A bound from hypervirial identities for a Coulomb-plus-linear potential in three dimensions

(a) A particle in three dimensions has H = −∇² + V with V = 4r − 1/r (ħ²/2m = 1). E₀ is its lowest energy with angular momentum ℓ = 3. Bound E₀ from below using only the relations between the moments of an eigenstate.
(b) As in (a), with V = 4r − 10/r.
(c) As in (a), with V = 4r − 16/r.

Bounds are rounded outwards (lower ones down, upper ones up). Gaps and percentages come from the rounded numbers as printed.

(a) Writing ψ = r³Yf(r), with Y a spherical harmonic, makes f a radial function in 9 dimensions, with ∇²f = f″ + 8f′/r and weight r⁸.

In an eigenstate the commutator of H with rⁿ⁺¹ d/dr averages to zero. Eliminating f′² by the equation of motion leaves E⟨rⁿ⟩ = ⟨rⁿV + rⁿ⁺¹V′/(2n + 2)⟩ − (n(n − 7)(n + 7)/(4(n + 1)))⟨rⁿ⁻²⟩. A combination of these reads E⟨w⟩ = ⟨wU⟩, and if its weight w(r) is positive then E ≥ inf U.

Here
  n = 1: E⟨r⟩ = ⟨5r² − 3/4 + 6/r⟩
The weight w = r gives wU = 5r² − 3/4 + 6/r, and
  r²(U − 123/13) = 5r³ − 123r²/13 − 3r/4 + 6 = (r − 13/10)²(5r + 46/13) + 1/50 ≥ 0
so E₀ ≥ 123/13 > 9.461.

Upper bound. The mean energy of any trial state is at least E₀. The state f = e^(−a²r²/2) has ⟨rⁿ⁺²⟩/⟨rⁿ⟩ = (n + 9)/(2a²) and ⟨r⟩ = 128/(35√π·a), and kinetic energy 9a²/2. So ⟨H⟩ = 9a²/2 + 512/(35√π·a) − 32a/(35√π), which has a minimum near a = 0.991, and a = 1 gives E₀ ≤ 9/2 + 512/(35√π) − 32/(35√π) = 9/2 + 96/(7√π) < 12.238.

So 9.461 ≤ E₀ ≤ 12.238, a gap of 63% of the kinetic energy (4.42). Numerically (uncertified) E₀ ≈ 12.2162. On the same scale the lower bound misses it by 62%, and the upper by 0.49%.

(b) Here
  n = 1: E⟨r⟩ = ⟨5r² − 15/2 + 6/r⟩
The weight w = r gives wU = 5r² − 15/2 + 6/r, and
  r²(U − 27/8) = 5r³ − 27r²/8 − 15r/2 + 6 = (r − 1)²(5r + 11/2) + (9/8)(r − 2/3)² ≥ 0
so E₀ ≥ 27/8 = 3.375.

Upper bound. Take f = φ = r^(3/2) e^(−7r/2), so that f′/φ = 3/(2r) − 7/2. Averaging over the normalized φ², ⟨rⁿ⁺¹⟩/⟨rⁿ⟩ = (n + 12)/7, so ⟨1/r²⟩ = 49/110, ⟨1/r⟩ = 7/11 and ⟨r⟩ = 12/7. Then
  kinetic = ⟨49/4 − 21/(2r) + 9/(4r²)⟩ = 49/4 − 147/22 + 441/440 = 2891/440
  potential = ⟨4r − 10/r⟩ = 48/7 − 70/11 = 38/77
and E₀ ≤ 2891/440 + 38/77 = 21757/3080 < 7.064.

So 3.375 ≤ E₀ ≤ 7.064, a gap of 56% of the kinetic energy (6.60). Numerically (uncertified) E₀ ≈ 7.0512. On the same scale the lower bound misses it by 56%, and the upper by 0.19%.

(c) Here
  n = 1: E⟨r⟩ = ⟨5r² − 12 + 6/r⟩
The weight w = r gives wU = 5r² − 12 + 6/r, and
  r²(U + 5/3) = 5r³ + 5r²/3 − 12r + 6 = (r − 4/5)²(5r + 9) + (2/3)(r − 3/5)² ≥ 0
so E₀ ≥ −5/3 > −1.667.

Upper bound. Take f = φ = r^(3/2) e^(−4r), so that f′/φ = 3/(2r) − 4. Averaging over the normalized φ², ⟨rⁿ⁺¹⟩/⟨rⁿ⟩ = (n + 12)/8, so ⟨1/r²⟩ = 32/55, ⟨1/r⟩ = 8/11 and ⟨r⟩ = 3/2. Then
  kinetic = ⟨16 − 12/r + 9/(4r²)⟩ = 16 − 96/11 + 72/55 = 472/55
  potential = ⟨4r − 16/r⟩ = 6 − 128/11 = −62/11
and E₀ ≤ 472/55 − 62/11 = 162/55 < 2.946.

So −1.667 ≤ E₀ ≤ 2.946, a gap of 52% of the kinetic energy (8.90). Numerically (uncertified) E₀ ≈ 2.9180. On the same scale the lower bound misses it by 52%, and the upper by 0.31%.